A strict-correlation bound on the ground state of two electrons hopping on 11 sites of a triangular lattice

A finite lattice model has two spin-½ electrons, at most two per site. Along two unit vectors at 60°, the sites are A (2,0), B (1,1), C (2,1), D (3,1), E (0,2), F (1,2), G (2,2), H (0,3), J (2,3), K (0,4), L (1,4):

    A
   B C D
  E F G
   H   J
    K L

The softened Coulomb pair energy 180/(r + 2) is rounded to w = 60, 48, 45, 39, 36, 33, 32 at squared distances r² = 1, 3, 4, 7, 9, 12, 13. A pair on one site has w = 90. An attraction −w to K (−90 on the site itself) gives the rounded site energies v = A −33, B −39, C −39, D −36, E −45, F −48, G −45, H −60, J −48, K −90, L −60. With n_i counting the particles on site i, the Hamiltonian is Ĥ = T + Σ v_i n_i + W, where W is the total repulsion and T hops with amplitude −t = −20 along the bonds AB, AC, BC, BE, BF, CD, CF, CG, DG, EF, EH, FG, FH, GJ, HK, JL, KL. E₀ is its lowest eigenvalue.

Bounds are rounded outwards (lower ones down, upper ones up). Gaps come from the printed numbers.

The pair energies are
   A  B  C  D  E  F  G  H  J  K  L
A 90 60 60 48 45 48 45 39 36 33 32
B    90 60 45 60 60 48 48 39 39 36
C       90 60 48 60 60 45 45 39 39
D          90 39 48 60 39 48 36 39
E             90 60 45 60 39 45 39
F                90 60 60 48 48 45
G                   90 48 60 45 48
H                      90 45 60 48
J                         90 48 60
K                            90 60
L                               90

Upper bounds. Without hopping, a best configuration (list of occupied sites) is AK, with repulsion 33 and site energy −123, so E₀ ≤ −90. A trial vector from diagonalizing 121 states of least |S_z| gives E₀ ≤ −186.55, with ⟨n⟩ = A 0.06, B 0.18, C 0.22, D 0.05, E 0.15, F 0.30, G 0.15, H 0.24, J 0.05, K 0.48, L 0.12. Gaps are relative to the 96.55 that hopping gains.

Lower bounds. For any potential u, Ĥ = (T + Σ (v_i + u_i) n_i) + (W − Σ u_i n_i). The first part describes free fermions, and is at least the sum of its lowest filled levels, which are rounded down here. The second is classical, and is at least its minimum over the 66 configurations.
1. Take u = 0. The filled levels sum to −2·119.45 = −238.90. The classical minimum is 32, at AL. So E₀ ≥ −206.90 (gap 21%).
2. Take u = −v, which leaves bare hopping. The filled levels sum to −2·73.23 = −146.46. The classical minimum is 33 − 123 = −90, at AK (tied with 10 others). So E₀ ≥ −236.46 (gap 52%).
3. Take the mean field of the trial occupations, Σ_{j≠i} w_ij ⟨n_j⟩ + 45⟨n_i⟩, rounded and shifted: u = (0, 10, 10, 1, 12, 18, 13, 17, 6, 5, 6). The filled levels sum to −2·108.34 = −216.68. The classical minimum is 45 − 27 = 18, at CH (tied with GH). So E₀ ≥ −198.68 (gap 13%).
4. Maximize over u, which is Kohn–Sham theory with the strictly correlated functional, and round: u = (0, 6, 6, 0, 7, 15, 9, 10, 3, 4, 1). The filled levels sum to −2·111.79 = −223.58. The classical minimum is 39 − 10 = 29, at AH (tied with 11 others). So E₀ ≥ −194.58 (gap 8.3%).

Before u is rounded, mixtures of the free ground states and of the classical minima share one density, A 0.05, B 0.18, C 0.21, D 0.05, E 0.17, F 0.31, G 0.15, H 0.28, J 0.05, K 0.44, L 0.11 (uncertified). The determinant of the filled levels is itself a trial state, with energy at most −182.5. The gap of 8.03 has two sources: the trial vector lies 2.54 above step 4's sum of levels and 5.49 above its classical minimum. Eight of the vector's likeliest configurations are
configuration | repulsion W | Σu | W − Σu above its minimum | probability
FK | 48 | 19 | 0 | 0.108
CK | 39 | 10 | 0 | 0.095
BK | 39 | 10 | 0 | 0.074
GK | 45 | 13 | 3 | 0.056
EK | 45 | 11 | 5 | 0.046
FH | 60 | 25 | 6 | 0.042
CH | 45 | 16 | 0 | 0.039
HK | 60 | 14 | 17 | 0.034

Changing the hopping, with u optimized anew and each gap relative to that hopping's gain:
t | E₀ ≥, with u = 0 | E₀ ≥, best u | E₀ ≤ | gap
1 | −148.2 | −94.66 | −93.75 | 24%
3 | −149.2 | −103.96 | −101.64 | 20%
10 | −160.6 | −138.17 | −132.86 | 12%
20 | −206.9 | −194.58 | −186.55 | 8.3%
30 | −277.2 | −260.89 | −252.35 | 5.3%
100 | −787.9 | −769.82 | −760.12 | 1.4%